Density-matrix bounds for H₂CPPCH₂ as the P1–P2 bond stretches, (6e, 6o)

The model geometry is planar C2h, with these bond lengths in Å: C1–P1, C2–P2 1.67; P1–P2 2.21; C1–H1, C2–H3 1.09; C1–H2, C2–H4 1.09. Angles: P2–P1–C1 99°, H1–C1–P1 119°, H2–C1–P1 125°. Dihedrals: C2–P2–P1–C1 180°, P2–P1–C1–H1 180°. From there P1–P2 is set to r = 1.9, 2.21, 2.7, 3.2, 3.8, 4.4 and 5.5 Å, the pieces moving rigidly. At each point H is the Coulomb Hamiltonian of 6 electrons in the 6 natural orbitals of a ¹Ag CASSCF/6-31G solution, with 20 inner orbitals (9 ag, 1 bg, 1 au, 9 bu) kept full. This finite model is defined by its integrals in double precision, and its lower bounds say nothing about the continuum.

Orbitals at 2.21 Å (C2h labels; main atomic weights):
1 (ag): σ(P1–P2); P 3p 95%
2 (au): π(C–P, P–P); P 3p 64%, C 2p 36%
3 (bg): π(C–P); C 2p 60%, P 3p 40%
4 (au): π*(C–P); C 2p 64%, P 3p 36%
5 (bg): π*(C–P, P–P); P 3p 60%, C 2p 40%
6 (bu): σ*(P1–P2); P 3p 88%, P 3s 8%

E(r) is H's lowest singlet eigenvalue, in millihartree (mEh) from −759.321 hartree. The correlation energy will mean its depth below the restricted Hartree–Fock solution of H that is reached from Φ, the closed-shell determinant of these orbitals with most weight in that state. How do the lower bounds hold up along this path, and do MP2 or coupled cluster fall below them?

Energy bounds are rounded outwards (lower ones down, upper ones up), and MP2, CCSD and CCSD(T) energies towards E. The bounds' gaps, and the percentages that follow, come from the printed numbers, and are rounded up where marked ≤.

⟨H⟩ is linear in the one- and two-electron density matrices (the moments), so its minimum under conditions that every state obeys is a lower bound, here certified in interval arithmetic. The minimizing moments are called the optimum. With annihilators a, occupations n = a†a and their total N, ⟨B†B⟩ ≥ 0 for any linear combination B of monomials aa (D), a†a† (Q) or a†a (G). For aaa (T1) or a†aa (T2), the three-electron terms cancel in ⟨B†B + BB†⟩ ≥ 0. The moments are spin-invariant, and obey the sum rules ⟨X(N − 6)⟩ = ⟨XS_z⟩ = 0 for X = 1 or a†a.

Full CI gives the trial state Ψ (¹Ag), which is numerically exact, so the gaps below are the lower bounds' own slack.
r | natural occupations | weight of Φ | correlation energy | E ≤
1.9 Å | 1.98 1.91 1.78 0.22 0.09 0.02 | 0.84 | 80.3 | −19.466
2.21 Å | 1.96 1.89 1.82 0.17 0.11 0.04 | 0.85 | 84.2 | −84.769
2.7 Å | 1.87 1.87 1.85 0.15 0.13 0.13 | 0.81 | 98.5 | −86.091
3.2 Å | 1.86 1.85 1.68 0.32 0.15 0.14 | 0.72 | 122 | −67.945
3.8 Å | 1.85 1.85 1.39 0.61 0.15 0.15 | 0.59 | 157 | −55.652
4.4 Å | 1.85 1.85 1.19 0.81 0.15 0.15 | 0.50 | 187 | −51.817
5.5 Å | 1.85 1.85 1.05 0.95 0.15 0.15 | 0.44 | 219 | −50.530

Lower bounds, with each gap as a share of the correlation energy:
r | DQ | DQG | DQG+T1 | DQG+T1+T2
1.9 Å | −207.6 (234%) | −24.89 (6.8%) | −20.402 (1.2%) | −19.624 (0.20%)
2.21 Å | −391 (364%) | −89.94 (6.1%) | −85.679 (1.1%) | −84.951 (0.22%)
2.7 Å | −596 (518%) | −90.89 (4.9%) | −87.020 (0.94%) | −86.295 (0.21%)
3.2 Å | −735 (547%) | −72.38 (3.6%) | −68.642 (0.57%) | −68.072 (0.10%)
3.8 Å | −845 (503%) | −59.77 (2.6%) | −56.000 (0.22%) | −55.692 (0.025%)
4.4 Å | −934 (472%) | −55.54 (2.0%) | −51.934 (0.063%) | −51.829 (0.0064%)
5.5 Å | −1053 (458%) | −54.02 (1.6%) | −50.544 (0.0064%) | −50.532 (≤ 0.00092%)
mean seconds | 0.03 | 0.06 | 0.1 | 0.3

Next is the DQG optimum, uncertified. An eigenvalue is the least value of a condition's mean square over B with coefficients of norm 1 (– if above −10⁻⁵).
r | DQG gap | largest difference from Ψ's occupations | T1 eigenvalue | T2 eigenvalue | gap closed by T1
1.9 Å | 5.424 | 0.011 | −0.0093 | −0.015 | 83%
2.21 Å | 5.171 | 0.013 | −0.010 | −0.015 | 82%
2.7 Å | 4.799 | 0.014 | −0.015 | −0.023 | 81%
3.2 Å | 4.435 | 0.015 | −0.021 | −0.033 | 84%
3.8 Å | 4.118 | 0.014 | −0.031 | −0.045 | 92%
4.4 Å | 3.723 | 0.013 | −0.035 | −0.051 | 97%
5.5 Å | 3.49 | 0.013 | −0.055 | −0.10 | 99.6%

At 1.9 Å, where the DQG gap is largest in mEh, Ψ has the leading weights |222000⟩ 0.842, |220200⟩ 0.076, |211110⟩ 0.050 (digits are occupations of that point's natural orbitals, in order). The DQG optimum violates T2, for example on orbitals 2 [π(C–P, P–P)], 4 [π*(C–P)] and 5 [π*(C–P, P–P)]. Take B₁ = a†₅↓a₄↑a₂↑ and B₂ = a†₄↓a₅↑a₂↑ (braces are anticommutators).
rounded mean of | Ψ | DQG
{B₁†, B₁} = n₂↑n₄↑(1−n₅↓) + (1−n₂↑)(1−n₄↑)n₅↓ = n₅↓ + n₂↑n₄↑ − n₂↑n₅↓ − n₄↑n₅↓ | 0.084 | 0.090
{B₂†, B₂} = n₂↑(1−n₄↓)n₅↑ + (1−n₂↑)n₄↓(1−n₅↑) | 0.010 | 0.004
{B₁†, B₂} = −[n₂↑ + (1−n₂↑)]a†₄↑a†₄↓a₅↓a₅↑ = −a†₄↑a†₄↓a₅↓a₅↑ | −0.025 | −0.030
In the last column the cross term's size exceeds the Cauchy–Schwarz limit √(0.090×0.004) = 0.019. For B = B₁ + 3B₂, ⟨B†B + BB†⟩ = 0.090 + 9×0.004 − 6×0.030 = −0.054, against 0.024 in Ψ. Alone, this 2×2 block gives E ≥ −24.69, closing 3.7% of the gap.

That optimum also violates T1, for example on orbitals 2 [π(C–P, P–P)], 4 [π*(C–P)] and 5 [π*(C–P, P–P)]. Take B₁ = a₄↓a₄↑a₂↑ and B₂ = a₅↓a₅↑a₂↑.
rounded mean of | Ψ | DQG
{B₁†, B₁} = n₂↑n₄↑n₄↓ + (1−n₂↑)(1−n₄↑)(1−n₄↓) = 1 − n₂↑ − n₄↑ − n₄↓ + n₂↑n₄↑ + n₂↑n₄↓ + n₄↑n₄↓ | 0.086 | 0.093
{B₂†, B₂} = n₂↑n₅↑n₅↓ + (1−n₂↑)(1−n₅↑)(1−n₅↓) | 0.010 | 0.003
{B₁†, B₂} = [n₂↑ + (1−n₂↑)]a†₄↑a†₄↓a₅↓a₅↑ = a†₄↑a†₄↓a₅↓a₅↑ | 0.025 | 0.030
In the last column the cross term's size exceeds the Cauchy–Schwarz limit √(0.093×0.003) = 0.017. For B = B₁ − 3B₂, ⟨B†B + BB†⟩ = 0.093 + 9×0.003 − 6×0.030 = −0.060, against 0.026 in Ψ. Alone, this 2×2 block gives E ≥ −24.76, closing 2.4% of the gap.

At 2.21 Å, Ψ has the leading weights |222000⟩ 0.845, |211110⟩ 0.057, |220200⟩ 0.043. The DQG optimum violates T2, for example on orbitals 1 [σ(P1–P2)], 5 [π*(C–P, P–P)] and 6 [σ*(P1–P2)]. Take B₁ = a†₅↓a₆↑a₁↓ and B₂ = a†₅↑a₆↑a₁↑.
rounded mean of | Ψ | DQG
{B₁†, B₁} = n₁↓(1−n₅↓)n₆↑ + (1−n₁↓)n₅↓(1−n₆↑) = n₅↓ − n₁↓n₅↓ + n₁↓n₆↑ − n₅↓n₆↑ | 0.001 | 0.001
{B₂†, B₂} = n₁↑(1−n₅↑)n₆↑ + (1−n₁↑)n₅↑(1−n₆↑) | 0.001 | −0.001
{B₁†, B₂} = −[n₆↑ + (1−n₆↑)]a†₁↓a†₅↑a₅↓a₁↑ = −a†₁↓a†₅↑a₅↓a₁↑ | −0.001 | −0.004
The last column's −0.001 for B₂ is already impossible, and the cross term makes it worse. For B = B₁ + B₂, ⟨B†B + BB†⟩ = 0.001 − 0.001 − 2×0.004 = −0.008, against 0.000 in Ψ. Alone, this 2×2 block gives E ≥ −89.89, closing 1.0% of the gap.

That optimum also violates T1, for example on orbitals 1 [σ(P1–P2)], 5 [π*(C–P, P–P)] and 6 [σ*(P1–P2)]. Take B₁ = a₆↑a₅↑a₁↓ and B₂ = a₆↑a₅↓a₁↑.
rounded mean of | Ψ | DQG
{B₁†, B₁} = n₁↓n₅↑n₆↑ + (1−n₁↓)(1−n₅↑)(1−n₆↑) = 1 − n₁↓ − n₅↑ − n₆↑ + n₁↓n₅↑ + n₁↓n₆↑ + n₅↑n₆↑ | 0.0013 | 0.0016
{B₂†, B₂} = n₁↑n₅↓n₆↑ + (1−n₁↑)(1−n₅↓)(1−n₆↑) | 0.0011 | −0.0005
{B₁†, B₂} = [n₆↑ + (1−n₆↑)]a†₁↓a†₅↑a₅↓a₁↑ = a†₁↓a†₅↑a₅↓a₁↑ | 0.0007 | 0.0044
The last column's −0.0005 for B₂ is already impossible, and the cross term makes it worse. For B = B₁ − B₂, ⟨B†B + BB†⟩ = 0.0016 − 0.0005 − 2×0.0044 = −0.0077, against 0.0010 in Ψ. Alone, this 2×2 block gives E ≥ −89.91, closing 0.6% of the gap.

At 5.5 Å, Ψ has the leading weights |222000⟩ 0.439, |220200⟩ 0.399, |112011⟩ 0.033. The DQG optimum violates T1, for example on orbitals 1 [π(C–P, P–P)], 2 [π(C–P)] and 6 [π*(C–P, P–P)]. Take B₁ = a₂↓a₂↑a₁↑ and B₂ = a₆↓a₆↑a₁↑.
rounded mean of | Ψ | DQG
{B₁†, B₁} = n₁↑n₂↑n₂↓ + (1−n₁↑)(1−n₂↑)(1−n₂↓) = 1 − n₁↑ − n₂↑ − n₂↓ + n₁↑n₂↑ + n₁↑n₂↓ + n₂↑n₂↓ | 0.851 | 0.973
{B₂†, B₂} = n₁↑n₆↑n₆↓ + (1−n₁↑)(1−n₆↑)(1−n₆↓) | 0.030 | 0.000
{B₁†, B₂} = [n₁↑ + (1−n₁↑)]a†₂↑a†₂↓a₆↓a₆↑ = a†₂↑a†₂↓a₆↓a₆↑ | −0.120 | −0.123
In the last column B₂ has a mean square of about zero, which by Cauchy–Schwarz leaves no room for such a cross term. For B = B₁ + 5B₂, ⟨B†B + BB†⟩ = 0.973 + 25×0.000 − 10×0.123 = −0.257, against 0.401 in Ψ. Alone, this 2×2 block gains next to nothing.

MP2, CCSD (iterated from the CISD amplitudes) and CCSD(T) are floating-point values for the same H, on the restricted Hartree–Fock solution that Φ relaxes to. A value below a lower bound is marked with the first rung that shows it. Unmarked values lie above E.
r | HOMO–LUMO gap (hartree) | MP2 | CCSD | CCSD(T)
1.9 Å | 0.37 | 18.5 | −18.72 | −19.418
2.21 Å | 0.40 | −45.6 | −84.08 | −84.52
2.7 Å | 0.40 | −39.2 | −85.85 | −86.001
3.2 Å | 0.29 | −7.8 | −68.23 < DQG+T1+T2 | −68.29 < DQG+T1+T2
3.8 Å | 0.21 | 21.0 | −56.98 < DQG+T1 | −57.02 < DQG+T1
4.4 Å | 0.16 | 31.2 | −54.1 < DQG+T1 | −54.1 < DQG+T1
5.5 Å | 0.11 | 15.6 | −53.7 < DQG+T1 | −53.7 < DQG+T1
CCSD is below this H's exact energy at 3.2 Å, 3.8 Å, 4.4 Å and 5.5 Å, at 5.5 Å by at least −50.532 − (−53.7) = 3.168 mEh (1.4% of the correlation energy). CCSD(T) is below this H's exact energy at 3.2 Å, 3.8 Å, 4.4 Å and 5.5 Å, at 5.5 Å by at least −50.532 − (−53.7) = 3.168 mEh (1.4% of the correlation energy).

One point's lower bound and another's upper bound enclose E(5.5 Å) − E(2.7 Å), which the trial energies put at 35.561.
conditions | at least | at most | width over that
DQG | −54.02 − (−86.091) = 32.071 | −50.530 − (−90.89) = 40.36 | 23%
DQG+T1 | −50.544 − (−86.091) = 35.547 | −50.530 − (−87.020) = 36.49 | 2.7%
DQG+T1+T2 | −50.532 − (−86.091) = 35.559 | −50.530 − (−86.295) = 35.765 | 0.58%
DQG+T1 proves that 2.7 Å is the lowest of these points in this orbital space, whereas DQG cannot rule out 2.21 Å. That order need not hold for the real molecule.